19 + 8 unequal charges on the sphere S² with the logarithmic repulsion −ln r

27 classical particles lie on the unit sphere in ℝ³: 19 of kind A with charge q = 1 and 8 of kind B with charge q = 3. A pair at chord distance r has the energy qq′ times −ln r. Enclose the lowest total energy E₀.

Bounds are rounded outwards (lower ones down, upper ones up). Unless stated otherwise, gaps come from the printed bounds, and shares of the gap are rounded so that they add up.

With t = x·y = 1 − r²/2, two unit charges have f(t) = −½ ln(2 − 2t). The zonal polynomials of S² are P₁ = t, P₂ = (3t² − 1)/2, P₃ = (5t³ − 3t)/2, P₄ = (35t⁴ − 30t² + 3)/8, … By the addition theorem, Σ_ij z_i z_j P_k(t_ij) ≥ 0 for any weights z.

First take z = q. Then any h = Σ c_k P_k ≤ f with c₁, c₂, … ≥ 0 gives E₀ ≥ [1849c₀ − 91h(1)]/2, as Σq = 43 and Σq² = 91. That is the Delsarte–Yudin problem for M = 1849/91 ≈ 20.319 equal particles. If their low multipoles vanished, a particle's partners would have Σ t^j = M⟨t^j⟩ − 1, with the uniform average ⟨t^j⟩, that is −1, 5.7729, −1, 3.0637, −1, 1.9027, … The best h of degree m touches f at the nodes t of their Gauss or Radau rule, with weights w, and proves 45.5 Σ w f. The table skips some m, and uses the unrounded t and w.
m | t (w) | f(t) | lower bound
1 | −0.052 (19.32) | −0.3718 | −326.9
2 | −1 (4.79), 0.261 (14.53) | −0.6931, −0.1957 | −280.4
3 | −0.606 (9.49), 0.483 (9.83) | −0.5833, −0.01672 | −259.4
4 | −1 (2.07), −0.346 (9.63), 0.578 (7.62) | −0.6931, −0.4951, 0.08510 | −252.82
5 | −0.800 (5.02), −0.104 (8.23), 0.639 (6.06) | −0.6404, −0.3960, 0.1622 | −249.93
7 | −0.973 (1.31), −0.629 (5.45), 0.016 (7.11), 0.660 (5.44) | −0.6864, −0.5905, −0.3387, 0.1929 | −249.23

A single h touches f at the same t for all pairs, whatever their charges. Instead give pairs of the kinds a and b their own h_ab = c_ab + Σ G_k[a, b] P_k ≤ f. If the matrices G_k are positive semidefinite, each multipole term T_k = ½ Σ_ij q_i q_j G_k[a_i, a_j] P_k(t_ij) is nonnegative, and E is a constant plus Σ_pairs qq′(f − h_ab) + Σ T_k. A certificate of degree 4, checked in interval arithmetic, is
h_AA = −0.23008 + 0.6689 P₁ + 0.2911 P₂ + 0.1433 P₃ + 0.0578 P₄
h_AB = −0.23276 + 0.6478 P₁ + 0.2644 P₂ + 0.1127 P₃ + 0.0356 P₄
h_BB = −0.23845 + 0.6274 P₁ + 0.2402 P₂ + 0.0895 P₃ + 0.022 P₄
The G_k pass an exact positivity test, with determinants 2.3×10⁻⁵, 1.5×10⁻⁵, 0.00012, 4.2×10⁻⁶. The constant is qq′c_ab for each pair, less ½q² Σ_k G_k[a, a] for each particle:
E₀ ≥ 171 × (−0.23008) + 456 × (−0.23276) + 252 × (−0.23845) − 9.5 × 1.1611 − 36 × 0.9791 = −251.84969.

Semidefinite programs give the best certificates. The middle columns are the dual optimum's nearest shell with at least 0.05 partners, as t (partners), and are uncertified.
degree | A around A | A around B | B around B | lower bound | seconds
1 | 0.003 (18) | −0.046 (19) | −0.099 (7) | −326.6 | 0.05
2 | 0.337 (14.29) | 0.267 (13.64) | 0.191 (5.54) | −279.9 | 0.07
4 | 0.683 (8.55) | 0.579 (5.96) | 0.468 (3.66) | −251.80 | 0.1
6 | 0.801 (5.06) | 0.651 (4.73) | 0.501 (3.1) | −247.42 | 0.2
9 | 0.835 (3.03) | 0.689 (5.2) | 0.506 (2.1) | −246.526 | 0.3
15 | 0.836 (2.9) | 0.696 (5.03) | 0.521 (1.86) | −246.4343 | 0.5
24 | 0.836 (2.73) | 0.696 (5.33) | 0.522 (1.64) | −246.4340 | 1.1

The best of 800 numerical descents (point group C2v) has its nearest pairs in these ranges (up to four in a row).
pairs | t (partners) | energy of all such pairs
A around A | 0.85 to 0.76 (2.95), 0.6 (0.21), 0.5 to 0.37 (2.11), 0.29 to 0.23 (0.84) | −43.7362
A around B | 0.73 to 0.65 (5), 0.34 to 0.17 (4.75), 0.07 (0.5), −0.12 to −0.32 (3.5) | −112.5736
B around B | 0.54 to 0.51 (1.75), 0.17 (0.5), 0.04 (1), −0.38 to −0.45 (2.5) | −90.0638
So −246.4340 ≤ E₀ ≤ −246.3736. Relative to the correlation energy (the 76.60 saved over random positions), the gap is 3.7% with a single h of degree 7, and with matrices 105% at degree 1, 44% at 2, 7.1% at 4, 1.4% at 6, 0.20% at 9, 0.079% at 15 and 0.079% at 24.

From unrounded values, the last gap comes from f − h on AB pairs (18%), T₁₀ (18%), f − h on AA pairs (13%), T₈ (12%) and other terms, each no larger (39% in all). In the degree-24 certificate, the top eigenvectors of G₁, G₂, …, times the charges, weight a B 2.86, 2.58, 2.18, 1.67, 1.08, 0.43, −0.24, −0.9 times as much as an A, against the charge ratio 3.